Nine spin-polarized electrons on Haldane's sphere at 2l = 17 with Coulomb repulsion

N = 9 spin-polarized electrons share the 18 orbitals of one Landau level on a sphere, a finite shell with l = 17/2. That is one flux quantum above the value 2l = (7/3) N − 5 of Jain's ν = 3/7 state. With n_m the number of pairs of angular momentum 2l − m (m odd), and Haldane's pseudopotentials V_m as coefficients,
H = 0.474 n₁ + 0.3053 n₃ + 0.2482 n₅ + 0.2186 n₇ + 0.2008 n₉ + 0.1895 n₁₁ + 0.1823 n₁₃ + 0.1781 n₁₅ + 0.1764 n₁₇.
These are the rounded values for 1/r (in units of e²/εℓ) in the n = 0 Landau level, with r the chord in magnetic lengths ℓ and radius √(17/2). There is no neutralizing background. Bound the ground-state energy E.

Bounds are rounded outwards (lower ones down, upper ones up), and the certificate's constant down. Gaps come from the printed numbers.

The 9 numbers n_m ≥ 0 sum to 36. Spread evenly over the pair states they give 10.324, the mean energy of all 48,620 states. The occupations 011110000001111100 of the L_z orbitals give E ≤ 9.794. An unrestricted determinant (90 ms) gives E ≤ 9.732. The best vector in 1,667 occupation states (50 ms) gives E ≤ 9.537. Gaps to the best upper bound are given as shares of the 0.787 gained below that mean.

Minimizing ⟨H⟩ over mean n_m, under conditions that every state obeys, bounds E from below. The rank-k density multipole has the square G_k = 9 + 2 Σ R_k(m) n_m ≥ 0, where the 6j symbol in R_k(m) = 18(−1)^m{17/2 17/2 17−m; 17/2 17/2 k} makes it a polynomial in x = (17 − m)(18 − m)/161.5 − 1: R₁ = x, R₂ = (969 x² + 6 x − 323)/640.
With G₁ alone, the minimum 8.594 has n₅ ≈ 24.51 and n₇ ≈ 11.49, where R₁ ≈ −0.034, −0.319 and G₁ = 0. Dually, with rounded multipliers, every V_m ≥ 0.2517 + 0.1039 R₁, and Σ R_k n_m ≥ −4.5, so E ≥ 36·0.2517 − 4.5·0.1039 ≥ 8.593.
With G₁ and G₂ alone, the minimum 9.109 has n₃ ≈ 12.95, n₅ ≈ 15.18 and n₁₇ ≈ 7.87, where R₂ ≈ −0.365, −0.503, 1.000 and G₁ = G₂ = 0. Dually, again with rounded multipliers, every V_m ≥ 0.2779 + 0.1506 R₁ + 0.0490 R₂, so E ≥ 36·0.2779 − 4.5·0.1996 ≥ 9.106.
With G₁, …, G₃ alone, the minimum 9.239 has n₁ ≈ 0.0772, n₃ ≈ 20.09, n₉ ≈ 6.08 and n₁₁ ≈ 9.76, where R₃ ≈ −0.211, −0.402, 0.416, 0.110 and G₁ = G₂ = G₃ = 0.
With G₁, …, G₄ alone, the minimum 9.251 has n₁ ≈ 0.236, n₃ ≈ 19.68, n₉ ≈ 8.15, n₁₁ ≈ 7.22 and n₁₇ = 5/7, where R₄ ≈ −0.440, 0.031, −0.361, −0.385, 1.000 and G₁ = G₂ = G₃ = G₄ = 0.
Each row gives the bound, and the multipole that its minimum violates most, both from unrounded n_m.
conditions | E ≥ | gap | worst multipole | time
G_k, k ≤ 1 | 8.594 | 120% | G₂ = −24 | <1 ms
G_k, k ≤ 2 | 9.109 | 54% | G₁₁ = −20 | <1 ms
G_k, k ≤ 3 | 9.239 | 38% | G₉ = −7.9 | <1 ms
G_k, k ≤ 4 | 9.251 | 36% | G₉ = −6.1 | <1 ms
G_k, k ≤ 5 | 9.251 | 36% | G₉ = −6.1 | <1 ms
G_k, k ≤ 6 | 9.251 | 36% | G₉ = −6.1 | <1 ms
G_k, k ≤ 8 | 9.251 | 36% | G₉ = −4.6 | 1 ms
G_k, k ≤ 10 | 9.301 | 30% | G₁₁ = −2.5 | 1 ms
G_k, k ≤ 12 | 9.308 | 29% | all ≥ 0 | 2 ms
Onsager's choice, subtracting the potential's own multipole expansion, gives 8.045 (gap 190%).

A rounded certificate for the full linear program subtracts
0.10875 G₁ + 0.0563 G₂ + 0.01861 G₃ + 0.00258 G₈ + 0.00944 G₉ + 0.01296 G₁₀ + 0.00251 G₁₁
from H, leaving the constant −1.90035 and pair energies ≥ 0.31133. So E ≥ 36·0.31133 − 1.90035 ≥ 9.307. The best trial state's excess of 0.230 over that sits, by unrounded values, in G₂ (26%), G₃ (25%), G₁ (15%), G₁₀ (13%), G₉ (10%) and G₈ (4%), with the other 7% in smaller terms. The unrounded certificate, which isn't printed, proves the stronger 9.308.

For cubic O, O†O + OO† has no three-body part, so it constrains the n_m too. Its positivity for O = a†a†a† (T1: 21 blocks up to 3×3, 40 ms) gives 9.437 (gap 13%). Adding O = a†a†a (T2: 25 blocks up to 9×9, 0.1 s) gives 9.474 (gap 8.0%). In all, 9.474 ≤ E ≤ 9.537, with the lower bound from the run with T2, whose own certificate isn't printed.

The mean n_m at each optimum, and the structure factor from all the unrounded n_m (uncertified):
m | x | spread evenly | linear program | + T1, T2 | best trial
1 | 0.68 | 7.76 | 1.12 | 2.88 | 3.35
3 | 0.30 | 6.82 | 16.30 | 12.06 | 11.17
5 | −0.03 | 5.88 | 3.29 | 5.60 | 5.78
7 | −0.32 | 4.94 | 1.35 | 2.96 | 3.73
9 | −0.55 | 4.00 | 6.61 | 4.46 | 4.38
11 | −0.74 | 3.06 | 3.75 | 4.65 | 4.09
13 | −0.88 | 2.12 | 3.20 | 2.69 | 2.45
15 | −0.96 | 1.18 | 0 | 0.69 | 0.91
17 | −1.00 | 0.24 | 0.38 | 0.03 | 0.12
G_k/9 for k = 1, …, 12, linear program: 0, 0, 0, 0.58, 2.47, 1.72, 0.45, 0, 0, 0, 0, 1.09.
+ T1, T2: 0.00, 0.11, 0.28, 0.71, 1.88, 1.02, 0.63, 0.37, 0.22, 0.20, 0.32, 0.53.
Best trial: 0.03, 0.12, 0.34, 0.79, 1.59, 1.02, 0.63, 0.40, 0.27, 0.26, 0.37, 0.51.

Adding ⟨H⟩ ≤ 9.537 and extremizing each quantity proves that every ground state has 2.86 ≤ ⟨n₁⟩ ≤ 3.78, 9.57 ≤ ⟨n₃⟩ ≤ 12.24, 5.72 ≤ ⟨G₅⟩ ≤ 17.87 and G₁ ≤ 0.638. As L(L + 1) = 80.75 G₁, its angular momentum is L ≤ 13/2, out of a possible 81/2.